Temple's bound for HeH₄⁵⁺ as a piece of the body-centred cubic lattice

Nuclei 1–5, of charges 1, 1, 1, 1, 2, are fixed at (0,0,0), (0,0,2), (1,1,1), (2,2,2) and (3,3,3), in units of 1.2/√3. An electron in ℝ³, at distances r₁, …, r₅ from them, has H = −½Δ − 1/r₁ − 1/r₂ − 1/r₃ − 1/r₄ − 2/r₅ in atomic units. We enclose its ground energy E from a trial function's mean ⟨H⟩ and variance σ².

Bounds are rounded outwards (lower ones down, upper ones up), and gaps come from the printed numbers. Each basis's ⟨H⟩ and Eckart's numerator are rounded up, and ρ and Eckart's denominator down.

The point group is Cs, and no two sites are equivalent. The distances, which the sums use unrounded, are
site | to 1 | to 2 | to 3 | to 4 | to 5 | others' charge/distance, summed | ⟨H⟩ in its 1s orbital
1 | 0 | 1.39 | 1.2 | 2.4 | 3.6 | 2.53 | −2.74
2 | 1.39 | 0 | 1.2 | 1.96 | 3.02 | 2.73 | −2.92
3 | 1.2 | 1.2 | 0 | 1.2 | 2.4 | 3.33 | −3.31
4 | 2.4 | 1.96 | 1.2 | 0 | 1.2 | 3.43 | −3.39
5 | 3.6 | 3.02 | 2.4 | 1.2 | 0 | 1.86 | −3.84

The ground state has no node, so the group leaves it unchanged, and all trial functions below are invariant too. If ρ is at most the next level of that symmetry, then ⟨(H−E)(H−ρ)⟩ ≥ 0, so E ≥ ⟨H⟩ − σ²/(ρ − ⟨H⟩) once ⟨H⟩ < ρ. Birman–Schwinger with N Sturmian shells on each of the 5 sites and a bounded tail certifies these floors under the first three such levels:
N | lowest | second | third | time
2 | −5.66 | −4.37 | −3.85 | 30 ms
4 | −4.41 | −3.74 | −2.94 | 40 ms
6 | −4.17 | −3.63 | −2.77 | 90 ms
8 | −4.11 | −3.60 | −2.72 | 0.3 s
11 | −4.083 | −3.582 | −2.699 | 3.0 s
So take ρ = −3.59.

As a first trial function u, add up
e^(−3r₁²);
e^(−3r₂²);
3e^(−3r₃²);
3e^(−0.4r₄²) + 5e^(−3r₄²);
e^(−0.4r₅²) + 10e^(−3r₅²).
With T = −½Δ and V = T − H, normalized u has ⟨T⟩ = 1.367, ⟨V⟩ = 5.297, ‖Tu‖² = 6.73, 2⟨Tu,Vu⟩ = 23.40 and ⟨V²⟩ = 35.58. So ⟨H⟩ is in [−3.930, −3.929] and σ² = ‖Hu‖² − ⟨H⟩² ≈ 6.73 − 23.40 + 35.58 − 15.44, from unrounded integrals, is at most 3.47, which gives E ≥ −3.930 − 3.47/0.339 ≥ −14.2.

Now give each site Gaussians with exponents 0.08×2.5ʲ, j = 0–31 for s, 1–10 for p, 1–6 for d and 2–4 for f, and keep their combinations of that symmetry; the interval integrals take 9.4 s. Temple uses the Ritz vector, and Lehmann's bound is Temple's maximized over the basis, which grows in j or in angular momentum, whichever gives the smaller σ². The split is the percentage of σ² within 0.06 of a site, from 0.06 to 0.6, and beyond 0.6 (uncertified).
basis | size | ⟨H⟩ | σ² ≤ | split | Temple | Lehmann | its gap/(−E)
s, j≤3 | 20 | −3.917 | 2.45 | 36/54/10 | −11.41 | −8.90 | 123%
s, j≤6 | 35 | −4.046 | 2.17 | 83/15/2 | −8.81 | −6.12 | 51%
s, j≤10 | 55 | −4.051 | 0.504 | 84/9/7 | −5.15 | −4.68 | 15%
s, j≤15 | 80 | −4.051 | 0.124 | 36/36/28 | −4.32 | −4.29 | 5.9%
sp, j≤15 | 180 | −4.0646 | 0.0522 | 87/8/5 | −4.175 | −4.136 | 1.8%
sp, j≤20 | 205 | −4.0646 | 0.0117 | 41/36/23 | −4.090 | −4.087 | 0.55%
spd, j≤20 | 295 | −4.06508 | 0.00470 | 96/2/2 | −4.0750 | −4.0737 | 0.21%
spd, j≤25 | 320 | −4.06508 | 0.000659 | 74/14/12 | −4.0665 | −4.0664 | 0.032%
spd, j≤31 | 350 | −4.065089 | 0.000223 | 23/41/36 | −4.06556 | −4.06546 | 0.0091%
spdf, j≤31 | 410 | −4.065093 | 0.000110 | 40/32/28 | −4.06533 | −4.06527 | 0.0044%
In the last row Temple's bound is 0.000110/0.475 ≈ 0.00023 under ⟨H⟩, and beats the Sturmian floor −4.083.

Raising the top exponent from 7.3×10⁶ to 7.1×10⁸ divides σ² by 7.1 and lifts Temple's bound by 0.0085, while the unrounded ⟨H⟩ moves by less than 10⁻⁹. A missing cusp costs variance in proportion to (charge × ψ)² at the site. The best ψ has |ψ| = 0.085 at {1}, |ψ| = 0.13 at {2}, |ψ| = 0.30 at {3}, |ψ| = 0.58 at {4} and |ψ| = 1.3 at {5}, which, counting every site, predicts shares of <1%, <1%, 1%, 5% and 94%; within 0.06 of the sites, the row spd, j≤20 has <1%, <1%, 1%, 5% and 93%. In the row s, j≤6, Lehmann's vector cuts Temple's error, measured from −4.065093, 2.3-fold although only 63% of it is the wanted state; 35% is the last row's second Ritz state, at −3.57.

Leaving out some of the 410 functions moves the two unrounded bounds as follows:
left out | ⟨H⟩ rises by | Lehmann falls by
j>10 | 2.1×10⁻⁵ | 0.36
exponents up to 0.2 | 2.0×10⁻⁵ | 0.00018
p | 0.0010 | 0.032
d | 0.00029 | 0.0086
f | 4.2×10⁻⁶ | 0.00019
those on {1} | 0.00021 | 0.0011
those on {2} | 0.00060 | 0.0019
those on {3} | 0.0026 | 0.0050
those on {4} | 0.011 | 0.32
those on {5} | 0.11 | 0.070

The second level's floor from N = 2, −4.37, is under E itself and can't serve as ρ. With ρ = −3.74 from N = 4, Temple's last gap would be 0.00034 in place of 0.00023. Lehmann's method with two levels under ρ = −2.7 gives E ≥ −4.06516. Its floor for the second level of this symmetry, with the second Ritz value, puts that level in [−3.570156, −3.570105], which is [0.49493, 0.49506] above E. By Eckart's inequality, at most (⟨H⟩ − E)/(ρ − E) ≤ 6.7×10⁻⁵/0.475 ≤ 0.00015 of the last Ritz vector's squared norm lies outside the true state. Altogether −4.06516 ≤ E ≤ −4.065093.